Lowest level of an octomino with free and hard walls

· · A · ·
· B C · ·
D E F G H

In the union of these 8 unit squares, a particle has the energy ∫|∇ψ|² + ∮αψ², so that ∂ψ/∂n + αψ = 0 on the boundary. Here α = ∞ (hard, ψ = 0) along the bottom of DEFGH, the top of D and the top of GH; and α = 0 (free, or Neumann) on every other wall. Bound the lowest eigenvalue λ, in the continuum. Where is the coarse lower bound's slack?

Bounds are rounded outwards (lower ones down, upper ones up). Gaps come from the printed bounds.

Along a straight run of squares, the energy per unit probability is at least the lowest level of an interval with the same length and end coefficients.

direction | runs | length | α at the ends | level ≥
along x | A | 1 | 0, 0 | 0
along x | BC | 2 | 0, 0 | 0
along x | DEFGH | 5 | 0, 0 | 0
along y | ACF | 3 | 0, ∞ | 0.274
along y | BE | 2 | 0, ∞ | 0.616
along y | D, G, H | 1 | ∞, ∞ | 9.869

No square's two runs are cheaper than A's, so slicing gives λ ≥ 0.274.

From above, try a piecewise bilinear ψ with these corner values:

 ·  · 19 18  ·  ·
 ·  7 11 14  ·  ·
 0  0  5  0  0  0
 0  0  0  0  0  0

Summed over A to H, ∫|∇ψ|² = (238 + 376 + 670 + 0 + 100 + 100 + 0 + 0)/6 = 742/3 and ∫ψ² = (8764 + 1378 + 2344 + 0 + 100 + 100 + 0 + 0)/36 = 6343/18. So λ ≤ 4452/6343 ≤ 0.7019.

Hersch's method gives each shared edge its own number p, and adds p∫ψ² over that edge to the energy on one side and −p∫ψ² on the other, which changes nothing in total. Each square then separates into intervals with these Robin coefficients at their ends (α at walls), and λ is at least the lowest square's level. The table gives each interval's two coefficients and its ground state, with rounded constants and coordinates measured within the square, and adds up the exact levels, each rounded down.

square | x ends: ground state | y ends: ground state | level ≥
A | (0, 0): 1 | (0.5, 0): cos(0.653(1−y)) | 0.426
B | (0, −0.3): cosh(0.577x) | (1.2, 0): cos(0.918(1−y)) | −0.333 + 0.842 = 0.509
C | (0.3, 0): cos(0.522(1−x)) | (1.4, −0.5): sin(0.392y + 0.27) | 0.272 + 0.153 = 0.425
D | (0, −3): cosh(3.01x) | (∞, ∞): sin(πy) | −9.088 + 9.869 = 0.781
E | (3, −0.2): sin(1.05x + 0.34) | (∞, −1.2): sinh(0.790y) | 1.094 − 0.625 = 0.469
F | (0.2, 3): sin(1.31(1−x) + 0.41) | (∞, −1.4): sinh(1.14y) | 1.717 − 1.301 = 0.416
G | (−3, 3): exp(−3x) | (∞, ∞): sin(πy) | −9.000 + 9.869 = 0.869
H | (−3, 0): cosh(3.01(1−x)) | (∞, ∞): sin(πy) | −9.088 + 9.869 = 0.781

Hence λ ≥ 0.416, set by F. Subdividing tightens this. Each row below uses the optimal p on its grid for the lower bound, and Rayleigh–Ritz with piecewise biquadratic functions for the upper one. Graded parts grow as 1:3:5:… from both ends.

parts per side | numbers p | functions | lower | upper | gap/upper | time
1 | 8 | 30 | 0.440 | 0.570 | 23% | 4 ms
2 equal | 48 | 126 | 0.458 | 0.548 | 16% | 9 ms
4 graded | 224 | 510 | 0.485 | 0.527 | 8.0% | 20 ms
8 graded | 960 | 2046 | 0.501 | 0.520 | 3.7% | 60 ms
16 graded | 3968 | 8190 | 0.5085 | 0.5161 | 1.5% | 0.2 s

With undivided squares, the best p makes all 8 levels equal, and their Lagrange multipliers act as probabilities. On the best trial state the 8 inequalities have a total slack of 0.5161 − 0.440 ≈ 0.076. The shares, uncertified, are:

square | multiplier | trial probability | slack
A | 58.4% | 62.7% | 5.0%
C | 23.1% | 21.6% | 38.6%
B | 14.0% | 12.6% | 27.5%
F | 2.3% | 1.7% | 11.2%
E | 2.0% | 1.4% | 6.5%
G | 0.1% | <0.1% | 6.9%
D | 0.1% | <0.1% | 4.3%
H | <0.1% | <0.1% | <0.1%